Anticommutation bounds for the Kitaev–Ising model on a trivalent cage of 2 triangles, 2 quadrilaterals, 4 pentagons and 2 heptagons

With Pauli matrices X, Y, Z on 16 sites, H is the sum of
ZᵢZⱼ + 2XᵢXⱼ on i–j = 1–14, 2–3, 4–5, 6–7, 8–9, 10–11, 12–13, 15–16
ZᵢZⱼ + 2YᵢYⱼ on i–j = 1–2, 3–4, 5–6, 7–8, 9–10, 11–12, 13–16, 14–15
3ZᵢZⱼ on i–j = 1–3, 2–6, 4–15, 5–9, 7–12, 8–10, 11–16, 13–14
Bound its lowest eigenvalue E₀.

Bounds, including those on the stars' eigenvalues, are rounded outwards (lower ones down, upper ones up). Percentages come from the printed bounds.

The 40 terms alone give E₀ ≥ −16×1 − 16×2 − 8×3 = −72. If strings P anticommute in pairs, (Σ cP)² = Σ c². Split H into such groups, and add up their minima:
  2X₁X₁₄ + 2Y₁₄Y₁₅ + 3Z₁₃Z₁₄ ≥ −√17
  2X₂X₃ + 2Y₁Y₂ + 3Z₁Z₃ ≥ −√17
  2X₄X₅ + 2Y₃Y₄ + 3Z₄Z₁₅ ≥ −√17
  2X₆X₇ + 2Y₅Y₆ + 3Z₂Z₆ ≥ −√17
  2X₈X₉ + 2Y₇Y₈ + 3Z₈Z₁₀ ≥ −√17
  2X₁₀X₁₁ + Z₁₁Z₁₂ ≥ −√5
  2X₁₂X₁₃ + 2Y₁₁Y₁₂ + 3Z₇Z₁₂ ≥ −√17
  2X₁₅X₁₆ + 2Y₁₃Y₁₆ + 3Z₁₁Z₁₆ ≥ −√17
  2Y₉Y₁₀ + 3Z₅Z₉ ≥ −√13
  the 15 terms left, one by one, ≥ −15
So E₀ ≥ −15×1 − 7×√17 − √5 − √13 ≥ −49.704.

Halving some terms between two groups does better:
  2X₁X₁₄ + 2Y₁₄Y₁₅ + 3Z₁₃Z₁₄ ≥ −√17
  2X₂X₃ + 2Y₁Y₂ + 3Z₁Z₃ ≥ −√17
  2X₄X₅ + 2Y₃Y₄ + 3Z₄Z₁₅ ≥ −√17
  Z₆Z₇ + Y₇Y₈ ≥ −√2
  2X₆X₇ + 2Y₅Y₆ + 3Z₂Z₆ ≥ −√17
  X₈X₉ + Y₇Y₈ + 1.5Z₈Z₁₀ ≥ −√4.25
  X₈X₉ + Y₉Y₁₀ + 3Z₅Z₉ ≥ −√11
  X₁₀X₁₁ + Y₉Y₁₀ + 1.5Z₈Z₁₀ ≥ −√4.25
  X₁₀X₁₁ + Z₁₁Z₁₂ ≥ −√2
  2X₁₂X₁₃ + 2Y₁₁Y₁₂ + 3Z₇Z₁₂ ≥ −√17
  2X₁₅X₁₆ + 2Y₁₃Y₁₆ + 3Z₁₁Z₁₆ ≥ −√17
  the 14 terms left, one by one, ≥ −14
So E₀ ≥ −14×1 − 6×√17 − 2×√2 − 2×√4.25 − √11 ≥ −49.007.

Or split H into stars, each with half of each of one site's bonds. Their lowest eigenvalues are at least −2.95 for {1…16}, so E₀ ≥ −47.2.

From above, take a stabilizer state with Z₄Z₅ = Z₆Z₇ = Z₁₂Z₁₃ = Z₁₅Z₁₆ = Z₁Z₂ = Z₃Z₄ = Z₅Z₆ = Z₇Z₈ = Z₉Z₁₀ = Z₁₁Z₁₂ = Z₁₃Z₁₆ = Z₁₄Z₁₅ = Z₁Z₃ = Z₄Z₁₅ = Z₅Z₉ = −1. Then Z₂Z₆ = Z₄Z₅·Z₁Z₂·Z₃Z₄·Z₅Z₆·Z₁Z₃ = −1, Z₇Z₁₂ = Z₄Z₅·Z₆Z₇·Z₁₂Z₁₃·Z₁₅Z₁₆·Z₅Z₆·Z₁₃Z₁₆·Z₄Z₁₅ = −1, Z₈Z₁₀ = Z₆Z₇·Z₅Z₆·Z₇Z₈·Z₉Z₁₀·Z₅Z₉ = −1, Z₁₁Z₁₆ = Z₁₂Z₁₃·Z₁₁Z₁₂·Z₁₃Z₁₆ = −1, Z₁₃Z₁₄ = Z₁₅Z₁₆·Z₁₃Z₁₆·Z₁₄Z₁₅ = −1, Z₁Z₁₄ = Z₃Z₄·Z₁₄Z₁₅·Z₁Z₃·Z₄Z₁₅ = +1 (frustrated), Z₂Z₃ = Z₁Z₂·Z₁Z₃ = +1 (frustrated), Z₈Z₉ = Z₆Z₇·Z₅Z₆·Z₇Z₈·Z₅Z₉ = +1 (frustrated) and Z₁₀Z₁₁ = Z₄Z₅·Z₁₂Z₁₃·Z₁₅Z₁₆·Z₉Z₁₀·Z₁₁Z₁₂·Z₁₃Z₁₆·Z₄Z₁₅·Z₅Z₉ = +1 (frustrated). The other 16 terms average 0, as each anticommutes with one of these (X₁X₁₄ with Z₁Z₂, X₂X₃ with Z₁Z₂, X₄X₅ with Z₃Z₄, X₆X₇ with Z₅Z₆, X₈X₉ with Z₇Z₈, X₁₀X₁₁ with Z₉Z₁₀, X₁₂X₁₃ with Z₁₁Z₁₂, X₁₅X₁₆ with Z₁₃Z₁₆, …). So E₀ ≤ −8×3 − 12×1 + 4×1 = −32.

A Lanczos vector on 65,536 states certifies E₀ ≤ −37.34588. Relative to that upper bound, the groups are 31% off, the stars 26% and the stabilizer state 14%. A moment bound minimizes ⟨H⟩ requiring only ⟨O†O⟩ ≥ 0, for O in the span of 1 and:
  the 48 single Paulis (192 moments after symmetry): E₀ ≥ −64.898, 74% off
  the 40 terms, knowing only which anticommute (Lovász): E₀ ≥ −47.270, 27% off
  the terms, with their true products (378 moments): E₀ ≥ −43.971, 18% off
  + all strings on a site or bond (2619 moments, 5 s): E₀ ≥ −39.708, 6.3% off
  + products of touching terms (4993 moments, 29 s): E₀ ≥ −37.859, 1.4% off

Uncertified means of each type of term:
term | Lovász | last relaxation | a ground state
ZZ on 1–14, 2–3, 4–5, … | −0.909 | −0.526 | −0.532
XX | −0.416 | −0.388 | −0.337
ZZ on 1–2, 3–4, 5–6, … | −0.909 | −0.498 | −0.507
YY | −0.416 | −0.393 | −0.340
ZZ on 1–3, 2–6, 4–15, … | −0.809 | −0.716 | −0.759